A renormalized lower bound for a spin-½ chain with XXZ, ZXX and ZZ terms

Each site n ∈ ℤ has a spin ½, with Pauli matrices Xₙ, Yₙ, Zₙ, and

H = Σₙ [XₙXₙ₊₁Zₙ₊₂ + ZₙXₙ₊₁Xₙ₊₂ + 1.5 ZₙZₙ₊₁].

Bound the ground-state energy per site, e, by consistent marginals that a matrix-product tensor compresses.

Bounds are rounded outwards (lower ones down, upper ones up). Gaps come from the printed numbers.

Take the matrix-product state with A(↑) = [[−5, 5], [−5, 5]] and A(↓) = [[7, 5], [−5, −2]]. On the entries 11, 12, 22 of a symmetric M, its transfer map M → ΣAMAᵀ is [[74, 20, 50], [−10, −89, 15], [50, −30, 29]], with leading eigenvalue 106.33. Contracting with the left and right fixed points [[0.607, 0.001], [0.001, 0.393]] and [[0.607, −0.001], [−0.001, 0.393]] (shown rounded) gives ⟨XₙXₙ₊₁Zₙ₊₂⟩ = −0.1743, ⟨ZₙXₙ₊₁Xₙ₊₂⟩ = −0.1743 and ⟨ZₙZₙ₊₁⟩ = −0.8050, so e ≤ −1.556. Bond dimension χ = 48 gives e ≤ −1.641. The best product state found has −1.500, which puts the correlation energy at about 0.141. Gaps to −1.641, in brackets below, are fractions of that.

Minimizing the energy over density matrices of a window whose left and right marginals agree gives e ≥ −2.50001 on 3 sites (609%), −1.896 on 4 (181%), −1.759 on 5 (84%), −1.732 on 6 (65%), −1.705 on 7 (45%) and −1.679 on 8 (27%), the last in 16 s.

Beyond six sites, keep only ω = (1⊗W⊗1)ρ(1⊗W⊗1)ᵀ, of side 4χ², where W sends the inner spins to the product of their matrices: ↑↑ → [[0, 0], [0, 0]], ↑↓ → [[−60, −35], [−60, −35]], ↓↑ → [[−60, 60], [35, −35]], ↓↓ → [[24, 25], [−25, −21]], and so on. If R and L multiply in one more spin's matrix on the right and on the left, the next length's ω′ ⪰ 0 has tr_right ω′ = (1⊗R)ω(1⊗R)ᵀ and tr_left ω′ = (L⊗1)ω(L⊗1)ᵀ. The state is also averaged over the rotation by π about z, which the six-site ρ must respect. The true state meets all these conditions whatever the tensor, so each entry below is a lower bound on e. A column ends when it stalls, closes the gap or grows costly.

sites | side of ρ | the tensor above | a χ = 3 tensor with energy −1.594 | a χ = 4 tensor with energy −1.609
8 | 256 | −1.721 (57%), 0.1 s | −1.694 (38%), 0.4 s | −1.685 (31%), 4 s
12 | 4096 | −1.719 (55%), 0.3 s | −1.684 (30%), 1 s | −1.672 (22%), 13 s
16 | 65536 | not run | −1.684 (30%), 3 s | −1.671 (21%), 23 s
24 | 2²⁴ | not run | not run | −1.670 (21%), 52 s

Compression leaves a gap of 0.029 at best in this table, 1.3 times smaller than the 0.038 of eight full sites. A random χ = 2 tensor gives −1.727 (61%) on 12 sites. Altogether −1.670 ≤ e ≤ −1.641. The lower bound comes from the table's entry for 24 sites and χ = 4, and the upper from the state with χ = 48, by separate certificates that are not printed.

uncertified mean | optimum on 24 sites, χ = 4 | a trial state of large χ
XₙXₙ₊₁Zₙ₊₂ | −0.3497 | −0.3246
ZₙXₙ₊₁Xₙ₊₂ | −0.3497 | −0.3246
ZₙZₙ₊₁ | −0.6470 | −0.6616